Adding strictly correlated electrons to 7 sites of a simple cubic lattice

A finite lattice model has any number of electrons, at most one per site. The sites are A (0,1,0), B (0,0,1), C (0,1,1), D (2,1,0), E (2,0,1), F (2,1,1), G (3,1,1). The Coulomb pair energy 120/r is rounded to w = 120, 85, 60, 54, 49, 40, 38 at squared distances r² = 1, 2, 4, 5, 6, 9, 10. For 0 ≤ x ≤ 0.8 the mean occupations are ρ = A 0.8, B 0.2 + x, C 0.4, D x, E 0.5, F 0.5, G x. A plan is a mixture of configurations (lists of occupied sites) with these means, and V(x) is the least mean repulsion of any plan.

The pair energies are
   B   C  D  E   F   G
A 85 120 60 49  54  38
B    120 49 60  54  38
C        54 54  60  40
D           85 120  85
E              120  85
F                  120

Lower bounds. For a potential u on the sites, let c be the least of repulsion minus summed u over the 128 configurations. Averaging over a plan gives V(x) ≥ c + Σ u_i ρ_i(x), a line of slope u_B + u_D + u_G. Each u below is optimal at the stated x, and a configuration that attains c is in brackets.
1. At x = 0, u = (169, 139, 174, 139, 150, 155, 123) has c = 193 − 463 = −270 (ABF) and Σuρ = 385.1 + 401x, so V ≥ 115.1 + 401x.
2. At x = 0.8, u = (305, 304, 340, 314, 285, 354, 281) has c = 689 − 1544 = −855 (ABCDG) and Σuρ = 760.3 + 899x, so V ≥ −94.7 + 899x.
3. Lines 1 and 2 cross at x ≈ 0.42, where u = (226, 226, 257, 229, 229, 263, 196) has c = 388 − 910 = −522 (ABDE) and Σuρ = 574.8 + 651x, so V ≥ 52.8 + 651x.
4. Lines 1 and 3 cross at x ≈ 0.25, where u = (215, 173, 214, 185, 188, 199, 163) has c = 193 − 587 = −394 (ABF) and Σuρ = 485.7 + 521x, so V ≥ 91.7 + 521x.
5. Lines 2 and 3 cross at x ≈ 0.59, where u = (266, 266, 301, 283, 283, 321, 250) has c = 634 − 1348 = −714 (ABDEG) and Σuρ = 688.4 + 799x, so V ≥ −25.6 + 799x.
6. Lines 1 and 4 cross at x ≈ 0.20, where u = (174, 139, 180, 144, 154, 165, 129) has c = 193 − 478 = −285 (ABF) and Σuρ = 398.5 + 412x, so V ≥ 113.5 + 412x.
7. Lines 3 and 4 cross at x ≈ 0.30, where u = (215, 175, 214, 213, 205, 242, 191) has c = 355 − 794 = −439 (ABDG) and Σuρ = 516.1 + 579x, so V ≥ 77.1 + 579x.
8. Lines 3 and 5 cross at x ≈ 0.53, where u = (226, 226, 257, 243, 243, 277, 210) has c = 388 − 938 = −550 (ABDE) and Σuρ = 588.8 + 679x, so V ≥ 38.8 + 679x.
9. Lines 2 and 5 cross at x ≈ 0.69, where u = (303, 303, 338, 283, 283, 321, 250) has c = 689 − 1477 = −788 (ABCDG) and Σuρ = 740.2 + 836x, so V ≥ −47.8 + 836x.
10. Lines 1 and 6 cross at x ≈ 0.15, where u = (169, 139, 175, 139, 150, 156, 124) has c = 193 − 464 = −271 (ABF) and Σuρ = 386 + 402x, so V ≥ 115 + 402x.
11. Lines 4 and 7 cross at x ≈ 0.25, where u = (215, 173, 214, 211, 203, 240, 189) has c = 193 − 628 = −435 (ABF) and Σuρ = 513.7 + 573x, so V ≥ 78.7 + 573x.
12. Lines 3 and 7 cross at x ≈ 0.34, where u = (226, 199, 230, 229, 229, 263, 196) has c = 388 − 883 = −495 (ABDE) and Σuρ = 558.6 + 624x, so V ≥ 63.6 + 624x.
13. Lines 5 and 8 cross at x ≈ 0.54, where u = (262, 262, 293, 279, 279, 313, 246) has c = 634 − 1328 = −694 (ABDEG) and Σuρ = 675.2 + 787x, so V ≥ −18.8 + 787x.
14. Lines 2 and 9 cross at x ≈ 0.74, where u = (305, 304, 340, 286, 285, 326, 253) has c = 689 − 1488 = −799 (ABCDG) and Σuρ = 746.3 + 843x, so V ≥ −52.7 + 843x.

Upper bounds. At both ends, and wherever the highest line changes, a plan attains it:
x = 0: 0.3 AF + 0.2 ABF + 0.2 ACE + 0.2 CE + 0.1 AE costs 0.3·54 + 0.2·193 + 0.2·223 + 0.2·54 + 0.1·49 = 115.1.
Lines 1 and 10, x = 0.1: 0.3 ABF + 0.2 ACE + 0.2 AF + 0.1 AEG + 0.1 CDE + 0.1 CE costs 0.3·193 + 0.2·223 + 0.2·54 + 0.1·172 + 0.1·193 + 0.1·54 = 155.2.
Lines 10 and 6, x = 1.5/10 = 0.15: 0.35 ABF + 0.2 ACE + 0.15 AEG + 0.15 CDE + 0.1 AF + 0.05 CF costs 0.35·193 + 0.2·223 + 0.15·172 + 0.15·193 + 0.1·54 + 0.05·60 = 175.3.
Lines 6 and 4, x = 21.8/109 = 0.2: 0.4 ABF + 0.2 AEG + 0.2 CDE + 0.1 ACE + 0.1 ACF costs 0.4·193 + 0.2·172 + 0.2·193 + 0.1·223 + 0.1·234 = 195.9.
Lines 4 and 11, x = 13/52 = 0.25: 0.45 ABF + 0.2 CDE + 0.15 ACEG + 0.1 AEG + 0.05 ACF + 0.05 ADE costs 0.45·193 + 0.2·193 + 0.15·386 + 0.1·172 + 0.05·234 + 0.05·194 = 221.95.
Lines 11 and 7, x = 1.6/6 = 4/15: 7/15 ABF + 0.2 ACEG + 1/6 CDE + 1/15 ADE + 1/30 AEF + 1/30 AEG + 1/30 CDG costs (7/15)·193 + 0.2·386 + (1/6)·193 + (1/15)·194 + (1/30)·223 + (1/30)·172 + (1/30)·179 = 231.5.
Lines 7 and 12, x = 13.5/45 = 0.3: 0.4 ABF + 0.2 ACEG + 0.2 CDE + 0.1 ABDG + 0.1 AEF costs 0.4·193 + 0.2·386 + 0.2·193 + 0.1·355 + 0.1·223 = 250.8.
Lines 12 and 3, x = 10.8/27 = 0.4: 0.2 ABDF + 0.2 ABF + 0.2 ACEG + 0.2 CDE + 0.1 ABEG + 0.1 ABFG costs 0.2·422 + 0.2·193 + 0.2·386 + 0.2·193 + 0.1·355 + 0.1·389 = 313.2.
Lines 3 and 8, x = 14/28 = 0.5: 0.3 ABDF + 0.2 ACEG + 0.1 ABEF + 0.1 ABEG + 0.1 ABFG + 0.1 BCDG + 0.1 CDE costs 0.3·422 + 0.2·386 + 0.1·422 + 0.1·355 + 0.1·389 + 0.1·386 + 0.1·193 = 378.3.
Lines 8 and 13, x = 57.6/108 = 8/15: 1/3 ABDF + 0.2 ACEG + 2/15 ABEF + 2/15 BCDG + 0.1 ABEG + 1/15 CDEG + 1/30 ABFG costs (1/3)·422 + 0.2·386 + (2/15)·422 + (2/15)·386 + 0.1·355 + (1/15)·403 + (1/30)·389 = 6014/15.
Lines 13 and 5, x = 6.8/12 = 17/30: 4/15 ABDF + 0.2 ACEG + 1/6 ABEF + 1/6 BCDG + 0.1 ABDEG + 1/15 ABFG + 1/30 CDEG costs (4/15)·422 + 0.2·386 + (1/6)·422 + (1/6)·386 + 0.1·634 + (1/15)·389 + (1/30)·403 = 2563/6.
Lines 5 and 9, x = 22.2/37 = 0.6: 0.2 ABDEG + 0.2 ABDF + 0.2 ACEG + 0.1 ABEF + 0.1 ABFG + 0.1 BCDF + 0.1 BCDG costs 0.2·634 + 0.2·422 + 0.2·386 + 0.1·422 + 0.1·389 + 0.1·457 + 0.1·386 = 453.8.
Lines 9 and 14, x = 4.9/7 = 0.7: 0.4 ABDEG + 0.2 ABFG + 0.2 BCDF + 0.1 ABCDG + 0.1 ACEF costs 0.4·634 + 0.2·389 + 0.2·457 + 0.1·689 + 0.1·457 = 537.4.
Lines 14 and 2, x = 42/56 = 0.75: 0.45 ABDEG + 0.2 BCDF + 0.15 ABCFG + 0.1 ABFG + 0.05 ABDF + 0.05 ACDEG costs 0.45·634 + 0.2·457 + 0.15·729 + 0.1·389 + 0.05·422 + 0.05·670 = 579.55.
x = 0.8: 0.5 ABDEG + 0.2 ABCFG + 0.2 BCDF + 0.1 ABDFG costs 0.5·634 + 0.2·729 + 0.2·457 + 0.1·703 = 624.5.
Mixing neighbouring plans attains it in between, so V is exact throughout. Its greatest sag below its end-to-end chord is 56.6, and relative to that the largest gap was 76% with 2 lines, 17% with 3 or 4, 5.9% with 5 to 8, 3.0% with 9 to 11, 0.64% with 12 and 0.55% with 13.

At a kink two potentials are optimal, so their difference stops a combination of counts n from fluctuating:
x | slope | in every optimal plan
0.1 | 401 → 402 | n(CFG) = 1
0.15 | 402 → 412 | 9n(F) + 5n(ACDG) + 4n(E) = 14, and also n(ACDFG) = 2
0.2 | 412 → 521 | 41n(AD) + 34n(BCEFG) = 109
0.25 | 521 → 573 | 41n(F) + 26n(DG) + 15n(E) = 41, and also n(DFG) = 1
4/15 | 573 → 579 | n(BDEFG) = 2
0.3 | 579 → 624 | 24n(BE) + 21n(F) + 16n(CD) + 11n(A) + 5n(G) = 56, and also n(BE) = 1
0.4 | 624 → 651 | n(BC) = 1
0.5 | 651 → 679 | n(DEFG) = 2
8/15 | 679 → 787 | n(ABCDEFG) = 4
17/30 | 787 → 799 | 2n(CF) + n(ABDEG) = 5
0.6 | 799 → 836 | n(ABC) = 2
0.7 | 836 → 843 | 5n(F) + 3n(DG) + 2n(ACE) + n(B) = 11
0.75 | 843 → 899 | n(DFG) = 2
For any bias b between 412 and 521, V(x) − bx is least at x = 0.2. Of the slope's overall rise of 498, the kinks where the total number is sharp carry 109 at x = 0.2 (three electrons) and 108 at x = 8/15 (four electrons).